A moment hierarchy for spins 1/2 on a polyhedron of 10 quadrilaterals and 4 hexagons

All 20 sites have spin s = 1/2. H = Σ J Sᵢ·Sⱼ over 32 bonds:
J = 1 on the path 1–2–…–20, 1–6, 1–8, 2–19, 3–18, 4–15, 5–14, 7–12, 9–20, 10–17, 11–16, 13–16, 15–18, 17–20
It has 1,048,576 states and 8 site symmetries. Enclose its ground-state energy E₀.

Bounds are rounded outwards (lower ones down, upper ones up). Gaps and percentages come from the printed bounds.

Luttinger–Tisza. As a matrix, J + diag(μ) ⪰ 0 for μ = 3 on {1…14,19,20} and 4 on {15,16,17,18}. Then H + ½Σ μSᵢ² is a sum of squares, and E₀ ≥ −½Σ μ s(s+1) = −½(16×3×0.75 + 4×4×0.75) ≥ −24.000. With s² instead, unentangled states have ⟨H⟩ ≥ −8.000.

Or split H into solvable pieces and their symmetry images, and add up the minima. S(A) sums the spins on the sites A:
  0.5 S₁₅·S(4,14,16,18) ≥ −0.5×(1/2)×(2 + 1) = −0.75; likewise S₁₆·S(11,13,15,17), S₁₇·S(10,16,18,20) and S₁₈·S(3,15,17,19)
  0.5 S₁·S(2,6,8) ≥ −0.5×(1/2)×(3/2 + 1) = −0.625; likewise S₆·S(1,5,7), S₇·S(6,8,12) and S₈·S(1,7,9)
  0.5 S₂·S(1,3,19) ≥ −0.5×(1/2)×(3/2 + 1) = −0.625; likewise S₅·S(4,6,14), S₉·S(8,10,20) and S₁₂·S(7,11,13)
  0.5 S₃·S(2,4,18) ≥ −0.5×(1/2)×(3/2 + 1) = −0.625 [8 images]
Pairs in several pieces get their full J: 2×0.5 = 1 on 1–2, 1–6, 2–3, 3–4, 3–18, 15–16 (and pairs equivalent by symmetry). So E₀ ≥ −4×0.75 − 4×0.625 − 4×0.625 − 8×0.625 = −13. Luttinger–Tisza's optimum would make 0.5 S₁₅·S(4,14,16,18) ≈ −1.50, below its minimum.

Singlets on 1–8, 2–19, 3–18, 4–15, 5–14, 6–7, 9–20, 10–17, 11–16, 12–13 give E₀ ≤ −10×0.75 = −7.5.

Matrix-product states of spin 0 keeping 10, 30, 100 and 251 multiplets (3 s) certify E₀ ≤ −11.711, −11.827, −11.837 and −11.837. From below, minimize ⟨H⟩ over moments that obey ⟨O†O⟩ ≥ 0 for O in a growing span of operators, and two commutator conditions that any ground state meets. Quadratics are Sᵢ·Sⱼ, Sᵢ×Sⱼ and the symmetric traceless tensors SᵢᵃSⱼᵇ. Gaps are relative to the best trial energy, −11.837:
  the identity and the 20 spins, which is Luttinger–Tisza with the best μ (33 moments, <0.1 s): E₀ ≥ −24.000, gap 103%
  + quadratics on the 32 bonds (219 moments, <0.1 s): E₀ ≥ −12.373, gap 4.5%
  + quadratics on 84 pairs within distance 2 (1028 moments, 1 s): E₀ ≥ −12.251, gap 3.5%
  + quadratics on all 190 pairs (1955 moments, 10 s): E₀ ≥ −12.050, gap 1.8%
  + ⟨[H, Sᵢ·Sⱼ×Sₖ]⟩ = 0 (1955 moments, 9 s): E₀ ≥ −12.033, gap 1.7%
  + ⟨[O†, [H, O]]⟩ ≥ 0 (1955 moments, 31 s): E₀ ≥ −11.966, gap 1.1%
  + Sᵢ(Sⱼ·Sₖ) and Sᵢ·Sⱼ×Sₖ on connected sites (5126 moments, 95 s): E₀ ≥ −11.877, gap 0.34%
So −0.5939 ≤ E₀/20 ≤ −0.5918. Entanglement gains at least −8 + 11.837 = 3.837, and the enclosure's width, 0.04, is 1.0% of that.

The quadratics gain 11.95 in reaching −12.050. That bound falls to −12.169 (under 1% of the gain lost) without Sᵢ·Sⱼ, falls to −12.106 (under 1% of the gain lost) without Sᵢ×Sⱼ and falls to −12.057 (under 1% of the gain lost) without the tensors.

Uncertified mean ⟨Sᵢ·Sⱼ⟩ in the last relaxation (trial state in brackets), for 60 of the 190 pairs:
  distance 1: −0.336 (−0.333) on 4 pairs like 1–2, −0.401 (−0.401) on 4 pairs like 1–6, −0.399 (−0.398) on 8 pairs like 2–3, −0.374 (−0.372) on 4 pairs like 3–4, −0.373 (−0.373) on 8 pairs like 3–18, −0.314 (−0.312) on 4 pairs like 15–16
  distance 2: 0.177 (0.175) on 8 pairs like 1–3
  distance 3: −0.173 (−0.169) on 8 pairs like 1–4
  distance 4: 0.138 (0.138) on 8 pairs like 1–11
  distance 5: −0.137 (−0.139) on 4 pairs like 1–16
The pieces' gap of 9.8% arises as the trial state's unrounded correlations give 0.5 S₁₅·S(4,14,16,18) ≈ −0.68 against −0.75, 0.5 S₁·S(2,6,8) ≈ −0.57 against −0.625, 0.5 S₂·S(1,3,19) ≈ −0.56 against −0.625 and 0.5 S₃·S(2,4,18) ≈ −0.57 against −0.625.

With ⟨H⟩ at most the trial energy, quadratics and commutators certify that in any ground state ⟨Sᵢ·Sⱼ⟩, averaged over the 4 pairs like 15–16, is in [−0.366, −0.251], below the unentangled limit −0.25. Likewise S(S+1) ≤ 0.9, so the total spin is 0. As no loop is frustrated, Lieb–Mattis agrees.